Partition function of an Ising spin glass on a 3×3 patch of the triangular lattice

Spins σ = ±1 on sites a to i have H = −ΣJσσ′ over 16 bonds.
J = 1: ab, ad, ae, bc, cf, de, dg, dh, ef, eh, ei, fi, hi
J = −1: be, bf, gh
Bound ln Z at kT = 1.

Bounds are rounded outwards (lower ones down, upper ones up), and the gaps between them come from the printed numbers.

As a trial state, keep only the tree ad, be, cf, de, ef, eh, ei, gh. Correlations multiply along it, with t = tanh(1) = 0.7616, so the other bonds' J⟨σσ⟩ are: ab via de, −t³; ae via d, t²; bc via ef, −t³; bf via e, t²; dg via eh, −t³; dh via e, t²; fi via e, t²; hi via e, t². Gibbs–Bogoliubov adds (5t² − 3t³)/T to 9 ln 2 + 8 ln cosh(1), so ln Z ≥ 11.283. Retuning the tree's correlations gives 12.341, with gh moving most, to −0.03.

If a random tree contains each bond with probability ρ, then H is the mean of tree models with couplings J/ρ, and convexity bounds ln Z from above. With the two trees
ad, bc, be, bf, de, ei, gh, hi
ab, ae, cf, dg, dh, ef, eh, fi
equally likely, ln Z ≤ 9 ln 2 + 8 ln cosh(2) ≤ 16.839. Over all 2,080 spanning trees, ρ is the effective resistance: about 0.42 on be, de, ef, eh; 28/65 on bf, dh; 23/52 on ae, ei; about 0.54 on ab, ad, fi, hi; 79/130 on bc, cf, dg, gh. The unrounded values give 16.865.

Any n sites can hold Σρ ≤ n − 1, and within that limit the best ρ evens out |J|/ρ. The densest part is the whole graph, with Σ|J| = 16 for eight tree bonds. So ln Z ≤ 9 ln 2 + 8 ln cosh(2) ≤ 16.839, whatever the signs.

Splitting Z by the relative signs of some spins merges them into one, which feels the sum of their fields. Each line bounds one branch's ln Z with its own best ρ, after any constant ΣJσσ′/T among the merged spins.
a = e: field 2d + f + h + i; 1 + 8 ln 2 + 5 ln cosh(2) + 2 ln cosh(3/2) ≤ 14.8810716
a = −e: field 2b − f − h − i; −1 + 8 ln 2 + 5 ln cosh(2) + 2 ln cosh(3/2) ≤ 12.8810716
a = e = g: field 3d + f + i; 1 + 7 ln 2 + ln cosh(3) + 3 ln cosh(5/3) + 2 ln cosh(3/2) ≤ 12.898
a = e = −g: field d + f + 2h + i; 1 + 7 ln 2 + 4 ln cosh(2) + 2 ln cosh(3/2) ≤ 12.863
a = −e = g: field 2b + d − f − 2h − i; −1 + 7 ln 2 + 4 ln cosh(9/4) + 2 ln cosh(2) ≤ 12.774
a = −e = −g: field 2b − d − f − i; −1 + 7 ln 2 + 4 ln cosh(2) + 2 ln cosh(3/2) ≤ 10.863
a = e = g = h: field 4d + f + 2i; 1 + 6 ln 2 + ln cosh(4) + 2 ln cosh(2) + 2 ln cosh(3/2) ≤ 12.827
a = e = g = −h: field 2d + f; 1 + 6 ln 2 + ln cosh(2) + 2 ln cosh(3/2) + 2 ln cosh(1) ≤ 9.063
a = e = −g = h: field 2d + f + 2i; 3 + 6 ln 2 + 3 ln cosh(2) + 2 ln cosh(3/2) ≤ 12.845
a = e = −g = −h: field f; −1 + 6 ln 2 + 2 ln cosh(3/2) + 2 ln cosh(1) ≤ 5.738
a = −e = g = h: field 2b + 2d − f; −3 + 6 ln 2 + 4 ln cosh(2) + ln cosh(1) ≤ 6.893
a = −e = g = −h: field 2b − f − 2i; 1 + 6 ln 2 + 3 ln cosh(7/3) + ln cosh(2) ≤ 11.433
a = −e = −g = h: field 2b − f; −1 + 6 ln 2 + 3 ln cosh(2) + ln cosh(1) ≤ 7.568
a = −e = −g = −h: field 2b − 2d − f − 2i; −1 + 6 ln 2 + 3 ln cosh(7/3) + 2 ln cosh(2) ≤ 10.758
The table sums Z over these branches and those of further splits, giving each its own retuned tree for the lower bound. The spins are picked greedily for the upper bound, in an untimed search. Gaps are relative to ln Z − 9 ln 2, which by enumeration is 6.424.
spins merged | ln Z ≥ | ln Z ≤ | gap | time
ae | 12.414 | 15.008 | 40% | 0.07 s
aeg | 12.455 | 13.990 | 24% | 0.1 s
aegh | 12.459 | 13.713 | 20% | 0.2 s
aeghc | 12.651 | 13.623 | 15% | 0.2 s
aeghcf | 12.662 | 12.663 | 0.016% | 0.04 s

Of eight rings of 3 bonds, abe, bcf and dgh are frustrated; of eight rings of 4 bonds, abed, abfe, bcfe and dehg are frustrated. Enumeration gives the levels −10 (×12), −8 (×12), −6 (×28), −4 (×64), … and ln Z = 12.662. Bethe's choice ρ = 1 gives 13.179, which the bounds already show to be too high. At other temperatures, without branching, ln Z is bounded as follows.
T | tree ≥ | exact | reweighted ≤
4 | 6.58 | 6.76 | 7.20
2 | 7.95 | 8.25 | 9.71
1/2 | 22.11 | 22.50 | 32.70
1/4 | 42.08 | 42.49 | 64.70